Sums of squares for a spin-½ chain with XX, XZ and YY terms

Each site n ∈ ℤ has a spin ½, with Pauli matrices Xₙ, Yₙ, Zₙ, and

H = Σₙ [−XₙXₙ₊₁ + 1.5 (XₙZₙ₊₁ + YₙYₙ₊₁)].

Bound the ground-state energy per site, e, by writing H as a constant plus squares.

Bounds are rounded outwards (lower ones down, upper ones up). Gaps come from the printed numbers, unless stated otherwise.

Term by term, e ≥ −4. Anticommuting terms do better: (−X₁X₂ + 1.5X₁Z₂ + 1.5Y₂Y₃)² = 5.5, so e ≥ −√5.5 ≥ −2.346.

A square A†A has a nonnegative mean, and a Pauli string's lies in [−1, 1]. Write ≃ for equality once summed over translates.
A = 10 − 8iY₁ − 12iY₂ + 4X₁Z₂ + 6Y₁Y₂ − 10X₂X₃ + X₂Z₃ has A†A = 461 − 96X₁X₂ + 80X₁Z₂ + 312Y₁Y₂ + 48Z₁X₂ + 64Z₁Z₂ − 200X₂X₃ + 20X₂Z₃ − 240Z₂X₃ + 24Z₂Z₃ ≃ 461 − 296X₁X₂ + 100X₁Z₂ + 312Y₁Y₂ − 192Z₁X₂ + 88Z₁Z₂.
B = 12 + 2iY₁ + 3iY₂ + 4X₂Z₃ + 7Y₂Y₃ − 4X₃X₄ + 6X₃Z₄ has B†B = 274 + 12Y₁Y₂ + 96X₂Z₃ + 168Y₂Y₃ + 56Z₂X₃ − 24Z₂Z₃ − 96X₃X₄ + 144X₃Z₄ ≃ 274 − 96X₁X₂ + 240X₁Z₂ + 180Y₁Y₂ + 56Z₁X₂ − 24Z₁Z₂.
The summand of H is then ≃ 0.00156 A†A + 0.0056 B†B − 2.25356 − 0.00064 X₁X₂ + 0.00528 Y₁Y₂ − 0.01408 Z₁X₂ − 0.00288 Z₁Z₂, so e ≥ −2.25356 − 0.00064 − 0.00528 − 0.01408 − 0.00288 = −2.27644.

Matrix-product states of bond dimension χ give e ≤ −1.911 (χ = 2), −2.001 (χ = 4), −2.013 (χ = 8) and −2.015 (χ = 16 to 32). From its unrounded means, the best has ⟨A†A⟩ = 57 and ⟨B†B⟩ = 28.5. With their weights these contribute 0.089 + 0.160 = 0.249 to its excess of about 0.261 over −2.27644, and the leftover strings the rest. The best product state found has −1.500, which puts the correlation energy at about 0.515. Gaps to −2.015 below are fractions of that.

A semidefinite program finds the best squares built from all strings, of limited length, in a window of sites, with leftover terms of H bounded by their size:

most factors | most sites spanned | window | strings | e ≥ | gap | time
1 | 1 | 4 | 13 | −3.303 | 250% | 0.01 s
1 | 1 | 12 | 37 | −3.303 | 250% | 0.02 s
2 | 2 | 4 | 40 | −2.230 | 42% | 0.02 s
2 | 2 | 10 | 112 | −2.083 | 13% | 0.1 s
2 | 3 | 6 | 100 | −2.101 | 17% | 0.09 s
3 | 3 | 4 | 112 | −2.230 | 42% | 0.06 s
3 | 3 | 6 | 208 | −2.093 | 15% | 0.5 s
2 | 3 | 10 | 184 | −2.067 | 10% | 0.8 s
3 | 3 | 8 | 304 | −2.060 | 8.7% | 4 s
3 | 4 | 6 | 397 | −2.093 | 15% | 4 s

So −2.060 ≤ e ≤ −2.015. The lower bound comes from the row (3, 3, 8), by a separate certificate that is not printed. The row (2, 2, 10) falls from −2.083 to −2.130 when the squares may not use Xₙ anywhere, −2.130 without Zₙ, −2.129 without XₙYₙ₊₁, −2.125 without YₙZₙ₊₁, −2.105 without YₙXₙ₊₁ and −2.093 without ZₙYₙ₊₁. Dropping Yₙ or XₙZₙ₊₁ alone widens its unrounded gap by under 1%. Other strings, which it uses no more than these, were not tested.

uncertified mean | best row's optimum | trial state
XₙXₙ₊₁ | 0.348 | 0.328
XₙZₙ₊₁ | −0.433 | −0.422
YₙYₙ₊₁ | −0.709 | −0.702
ZₙXₙ₊₁ | 0.394 | 0.373
ZₙZₙ₊₁ | 0.322 | 0.295